A waveguide of width 3 with one bulge

x | 0 | 2 | 8 | 14 | 15 | 19 | 21
ceiling | 3 | 2 | 1 | 3 | 5 | 4 | 3
floor | 0 | 0 | 0 | 0 | 0 | 0 | 0

Two hard walls run straight between these heights, and level beyond them. Bound the eigenvalues λₙ of −∇² below the continuum.

Bounds are rounded outwards (lower ones down, upper ones up), and all levels with the potential V are rounded down. Gaps and percentages come from the printed numbers, and those over 300% keep two significant digits.

The continuum's edge is π²/9 = 1.096623. A cross-section of width w costs at least V = π²/w², so the lowest level of −f″ + Vf is a lower bound. Trial states f(x) times the local transverse ground state instead see W = V + (π²(a² + ab + b²)/3 + (a − b)²/4)/w², where a and b are the floor's and ceiling's slopes. So every level of −f″ + Wf is an upper bound (Born–Huang).

x | w | a, b | Ww²
0 to 2 | 3 to 2 | 0, −1/2 | 13π²/12 + 1/16 = 10.75
2 to 8 | 2 to 1 | 0, −1/6 | 109π²/108 + 1/144 = 9.968
8 to 14 | 1 to 3 | 0, 1/3 | 28π²/27 + 1/36 = 10.26
14 to 15 | 3 to 5 | 0, 2 | 7π²/3 + 1 = 24.03
15 to 19 | 5 to 4 | 0, −1/4 | 49π²/48 + 1/64 = 10.09
19 to 21 | 4 to 3 | 0, −1/2 | 13π²/12 + 1/16 = 10.75

At the energy edge − κ², the solution that decays on the left starts with f′/f = κ. By Sturm, a level lies lower exactly if f has a node or ends with f′/f < −κ. In unit steps, integrate with each step's least V at κ = 0.71, and with its largest W at κ = 0.55. The integration carries unrounded values.

to x | w there | least V | f′/f | largest W | f′/f
1 | 5/2 | 1.097 | 0.710 | 1.721 | 0.889
2 | 2 | 1.579 | 0.949 | 2.689 | 1.339
3 | 11/6 | 2.467 | 1.338 | 2.966 | 1.466
4 | 5/3 | 2.936 | 1.521 | 3.588 | 1.664
5 | 3/2 | 3.553 | 1.714 | 4.430 | 1.901
6 | 4/3 | 4.386 | 1.943 | 5.607 | 2.190
7 | 7/6 | 5.552 | 2.223 | 7.323 | 2.553
8 | 1 | 7.251 | 2.578 | 9.968 | 3.028
9 | 4/3 | 5.552 | 2.231 | 10.263 | 3.077
10 | 5/3 | 3.553 | 1.735 | 5.773 | 2.240
11 | 2 | 2.467 | 1.390 | 3.695 | 1.719
12 | 7/3 | 1.813 | 1.133 | 2.566 | 1.355
13 | 8/3 | 1.388 | 0.928 | 1.885 | 1.078
14 | 3 | 1.097 | 0.757 | 1.443 | 0.854
15 | 5 | 0.395 | 0.301 | 2.670 | 1.329
16 | 19/4 | 0.395 | 0.067 | 0.447 | 0.373
17 | 9/2 | 0.437 | −0.090 | 0.498 | 0.031
18 | 17/4 | 0.487 | −0.219 | 0.559 | −0.217
19 | 4 | 0.546 | −0.342 | 0.631 | −0.507
20 | 7/2 | 0.617 | −0.482 | 0.878 | −0.839
21 | 3 | 0.806 | −0.514 | 1.195 | −1.875

The first ends above −0.71 with no node, so no level is below 0.5925. The second ends below −0.55, so λ₁ ≤ 0.7942. These and finer steps give these levels, where with V only the first is a bound:

step | levels with V | with W
1 | 0.5951, 0.9459 | 0.7845
1/4 | 0.6311, 1.0050 | 0.7260
1/32 | 0.6437, 1.0244 | 0.7117

Cutting off a lead 1.5 widths down with a Robin wall of coefficient κ leaves a tail that costs at least its threshold minus κ². So λₙ is at least the smaller of that and the cut region's n-th level, which finite elements bound by Lehmann–Goerisch. The same functions, with tails that decay at the rate κ, give upper bounds. Binding is the edge minus the upper bound.

n | κ | lower | upper | binding/edge | gap/binding
1 | 0.6383 | 0.689039 | 0.689041 | 37.2% | 0.00049%
2 | 0.1157 | 1.08319 | 1.08321 | 1.22% | 0.15%

Neumann cuts at x = 0 and 21 leave level 3 at or above 1.565, so exactly two levels lie below the edge. Of the binding energies of the first two, in steps of 1/32, V gives 111% and 540%, and W gives 94% and nothing.